Three electrons on a ring with two barriers

Three electrons (ħ = m = 1) move in the continuum on a ring of circumference 10, with −5 ≤ x ≤ 5, in the potential v(x) = 0.5χ[−1.5, −0.5] + 2χ[0.5, 1.5], where χ is 1 on its interval and 0 elsewhere. They have the softened Coulomb repulsion w(r) = 2/√(r² + 1) along the chord r = (10/π)|sin(πΔx/10)|. E is the lowest doublet without flux. What does a flux Φ of half a quantum do?

Bounds, including those on w and one-electron levels, are rounded outwards (lower ones down, upper ones up). Tabulated gaps come from the printed numbers.

The lowest one-electron levels are:
Φ | orbital | free wavenumber | energy to first order in v | certified at least
0 | 1 | 0 | 0 + 0.250 | 0.065
0 | 2, 3 | ±(1/5)π | 0.197 + 0.250 ± 0.152 | 0.266, 0.502
0 | 4, 5 | ±(2/5)π | 0.790 + 0.250 ± 0.167 | 0.883, 1.143
½ | 1, 2 | ±(1/10)π | 0.049 + 0.250 ± 0.217 | 0.068, 0.249
½ | 3, 4 | ±(3/10)π | 0.444 + 0.250 ± 0.139 | 0.562, 0.765
Dropping w gives E ≥ 2 × 0.065 + 0.266 = 0.396, and w ≥ w(10/π) ≥ 0.599 for each of three pairs raises that to 2.193.

A preliminary trial state gives E ≤ 3.07. Bazley's inequality w ≥ P[P(w + c)⁻¹P]⁻¹P − c holds for any projection P and shift c > 0. If P keeps the orbital products with energy under the cutoff 3.07 + 3c, all others stay at or above 3.07, and a finite matrix gives the bound. Projected singly, the pairs in the orbitals (1,1,2), even or odd under exchange, would trade means for harmonic means:
pair | number | ⟨w⟩ | 1/⟨1/(w + 0.7)⟩ − 0.7
(1,1) even | 1 | 1.194 | 1.088
(1,2) odd | 1.5 | 1.046 − 0.277 ≈ 0.769 | 0.744
(1,2) even | 0.5 | 1.046 + 0.277 ≈ 1.323 | 1.224
First order is about 0.396 + 1.194 + 1.5 × 0.769 + 0.5 × 1.323 ≈ 3.405. The cutoff 5.17 keeps 147 doublets and gives 3.069. The best trial state's main configurations in the first eight orbitals have these uncertified weights.
orbitals | energy | in that matrix's lowest state | in the best trial state
(1,1,2) | 2 × 0.065 + 0.266 = 0.396 | 0.6173 | 0.6169
(1,2,3) | 0.065 + 0.266 + 0.502 = 0.833 | 0.1773 | 0.1773
(1,1,4) | 2 × 0.065 + 0.883 = 1.013 | 0.0507 | 0.0508
(2,3,3) | 0.266 + 2 × 0.502 = 1.270 | 0.0345 | 0.0346
(1,1,3) | 2 × 0.065 + 0.502 = 0.632 | 0.0344 | 0.0345
(1,3,4) | 0.065 + 0.502 + 0.883 = 1.450 | 0.0139 | 0.0139
(2,2,3) | 2 × 0.266 + 0.502 = 1.034 | 0.0114 | 0.0115
all others | – | 0.0605 | 0.0605

Rayleigh–Ritz gives upper bounds, and gaps are relative to w's effect, 2.67.
c | cutoff | states | lower | upper | gap | time
0.7 | 5.17 | 147 | 3.06939 | 3.06975 | 0.013% | 60 ms
2 | 9.07 | 387 | 3.069592 | 3.069649 | 0.0021% | 0.13 s
5 | 18.07 | 1134 | 3.069608 | 3.069642 | 0.0013% | 0.86 s
At the fixed cutoff 9.07, c = 0.1 gives 3.069558, c = 1 gives 3.069582, c = 2 gives 3.069592 and c = 2.2 gives only the omitted states' 9.07 − 3 × 2.2 = 2.47. Altogether 3.069608 ≤ E ≤ 3.069642. Even without w, the enclosures of the orbital energies would leave a gap of 1.2×10⁻⁵.

The same method encloses the other states.
state | bound without w | main orbitals and weight | lower | upper | minus E
lowest quartet at Φ = 0 | 0.833 | (1,2,3), 94% | 3.160368 | 3.160417 | [0.090726, 0.090809]
lowest doublet at Φ = ½ | 0.385 | (1,1,2), 64% | 3.050702 | 3.050740 | [−0.018940, −0.018868]
lowest quartet at Φ = ½ | 0.879 | (1,2,3), 91% | 3.208099 | 3.208137 | [0.138457, 0.138529]
The flux lowers the ground state by between 0.018868 and 0.018940. The ground state is a doublet at both fluxes.

Other repulsions give:
w | ground state at Φ = 0 | at Φ = ½ | shift
0.2/√(r² + 1) | doublet [0.69318, 0.69321] | doublet [0.68086, 0.68089] | [−0.01235, −0.01229]
0.5/√(r² + 1) | doublet [1.12231, 1.12235] | doublet [1.10850, 1.10854] | [−0.01385, −0.01377]
1/√(r² + 1) | doublet [1.80308, 1.80312] | doublet [1.78720, 1.78724] | [−0.01592, −0.01584]
3/√(r² + 1) | doublet [4.25666, 4.25671] | doublet [4.23640, 4.23646] | [−0.02031, −0.02020]